A one-dimensional cluster A₂BC with contact forces

The real line holds two bosons A of mass 1, one particle B of mass 9 and one particle C of mass 1. H = Σpᵢ²/2mᵢ + Σgᵢⱼδ(xᵢ − xⱼ) over six pairs (ħ = 1), where g(AA) = −1, g(AB) = −2, g(AC) = 1 and g(BC) = −2. Is A₂BC stable, and where is the bottom E of its spectrum?

Decimal bounds, including those on the margin of stability, are rounded outwards (lower ones down, upper ones up). Percentages come from the printed bounds.

A pair of reduced mass μ has the cusp exp(−κ|x|), with κ = −μg: κ(AA) = 1 × 1/2 = 1/2, κ(AB) = 2 × 9/10 = 9/5, κ(AC) = −1 × 1/2 = −1/2 and κ(BC) = 2 × 9/10 = 9/5. So A₂ is bound at −½ × 1/2 × 1 = −1/4, AB is bound at −½ × 9/5 × 2 = −9/5 and BC is bound at −½ × 9/5 × 2 = −9/5.

Hall–Post: the internal kinetic energy is the sum of the pairs' relative ones with weights (mᵢ + mⱼ)/12, and each weight divides that pair's energy. Dropping the AC repulsion leaves E ≥ −(1/4)/(1/6) − 2 × (9/5)/(5/6) − (9/5)/(5/6) = −399/50 = −7.9800.

Barta: E is at least the least Hψ/ψ of any positive ψ. The product ψ of the six cusps cancels every δ, and decays in each gap at the rate a = Σκ of the pairs spanning it. With vᵢ = −∂ᵢ ln ψ/mᵢ, the six orderings up to reflection have
ordering | a | v | Hψ/ψ = −Σ½mv² | probability
AABC | 9/5, 13/5, 4/5 | −9/5, −4/5, 1/5, 4/5 | −81/50 − 8/25 − 9/50 − 8/25 = −61/25 | 243/617
AACB | 9/5, 13/5, 27/5 | −9/5, −4/5, −14/5, 3/5 | −81/50 − 8/25 − 98/25 − 81/50 = −187/25 | 36/617
ABAC | 9/5, 18/5, 4/5 | −9/5, −1/5, 14/5, 4/5 | −81/50 − 9/50 − 98/25 − 8/25 = −151/25 | 351/1234
ABCA | 9/5, 18/5, 9/5 | −9/5, −1/5, 9/5, 9/5 | −81/50 − 9/50 − 81/50 − 81/50 = −126/25 | 78/617
ACAB | 9/5, 18/5, 27/5 | −9/5, −9/5, −9/5, 3/5 | −81/50 − 81/50 − 81/50 − 81/50 = −162/25 | 26/617
BAAC | 27/5, 18/5, 4/5 | −3/5, 9/5, 14/5, 4/5 | −81/50 − 81/50 − 98/25 − 8/25 = −187/25 | 117/1234
The least value, in AACB and BAAC, proves E ≥ −187/25 = −7.4800. The probabilities go as 1/Πa, and averaging gives E ≤ −14607/3085 ≤ −4.7348.

The v need not be a gradient. Squaring ∂ᵢ + mᵢvᵢ proves E ≥ −max Σ½mv² whenever the separation speeds of two neighbours, before and after their exchange, add up to at least −2g: 2 for AA, 4 for AB, −2 for AC and 4 for BC. The optimum rounds to this, with v reversed and negated in mirror images.
ordering | v | Σ½mv²
AABC | −2.39, −1.39, 0.27, 1.37 | 5.0886
AACB | −1.44, −0.44, −2.42, 0.48 | 5.0986
ABAC | −2.17, −0.07, 2.27, 0.53 | 5.0934
ABCA | −2.01, −0.16, 1.84, 1.58 | 5.07625
ACAB | −1.59, −1.6, −1.62, 0.53 | 5.1203
BAAC | −0.48, 1.42, 2.42, 0.43 | 5.06565
In ABAC, for instance, AB has 2.1 + 1.9 = 4 with BAAC, BA has 2.34 + 1.66 = 4 with AABC and AC has −1.74 − 0.26 = −2 with ABCA. Hence E ≥ −5.1203.

For an upper bound, let the rate in a gap depend freely on the two groups that it separates: a = 2 for A–ABC, 5 for B–A₂C, 0.93 for C–A₂B, 3.2 for A₂–BC and 3.4 for AB–AC.
ordering | probability | v | Σ½mv² | contacts Σga
AABC | 0.3209 | −2, −1.2, 227/900, 0.93 | 3.439 | −2 − 6.4 − 1.86 = −10.26
AACB | 0.0597 | −2, −1.2, −1.8, 5/9 | 5.729 | −2 + 3.2 − 10 = −8.8
ABAC | 0.3020 | −2, −7/45, 2.47, 0.93 | 5.592 | −4 − 6.8 + 0.93 = −9.87
ABCA | 0.1404 | −2, −7/45, 1.4, 2 | 5.089 | −4 − 6.8 + 2 = −8.8
ACAB | 0.0562 | −2, −1.4, −1.6, 5/9 | 5.649 | 2 + 3.4 − 10 = −4.6
BAAC | 0.1208 | −5/9, 1.6, 2.47, 0.93 | 6.152 | −10 − 3.4 + 0.93 = −12.47
The unrounded entries give E ≤ −4.8897, and sums of 3, 8 and 24 such functions, with identical particles told apart and then symmetrized, give −4.9196, −4.9652 and −4.9727 (0.80 s).

Against E ≤ −4.9727, relative gaps are 60% for Hall–Post, 50% for Barta and 2.3% for the unrounded v, whose bound is −5.0872 (10 ms). Dropping the AC repulsion lowers that to −6.516. Uncertified, the optimum's multipliers (and the trial state) give probability 0.338 (0.317) to ABAC, 0.251 (0.287) to AABC and 0.171 (0.151) to BAAC, the trial state's three likeliest orderings, while ⟨δ⟩ is 1.20 (1.19) for AA, 1.91 (1.92) for AB, 0.40 (0.50) for AC and 1.07 (1.04) for BC.

The same bound on the fragments gives thresholds of at least −4.6999 for C + A₂B, at least −2.8959 for A + ABC, −41/20 for A₂ + BC, −9/5 for AB + AC and at least −0.2500 for B + A₂C. So A₂BC is stable, by at least 0.2728, or about 5.5% of |E|.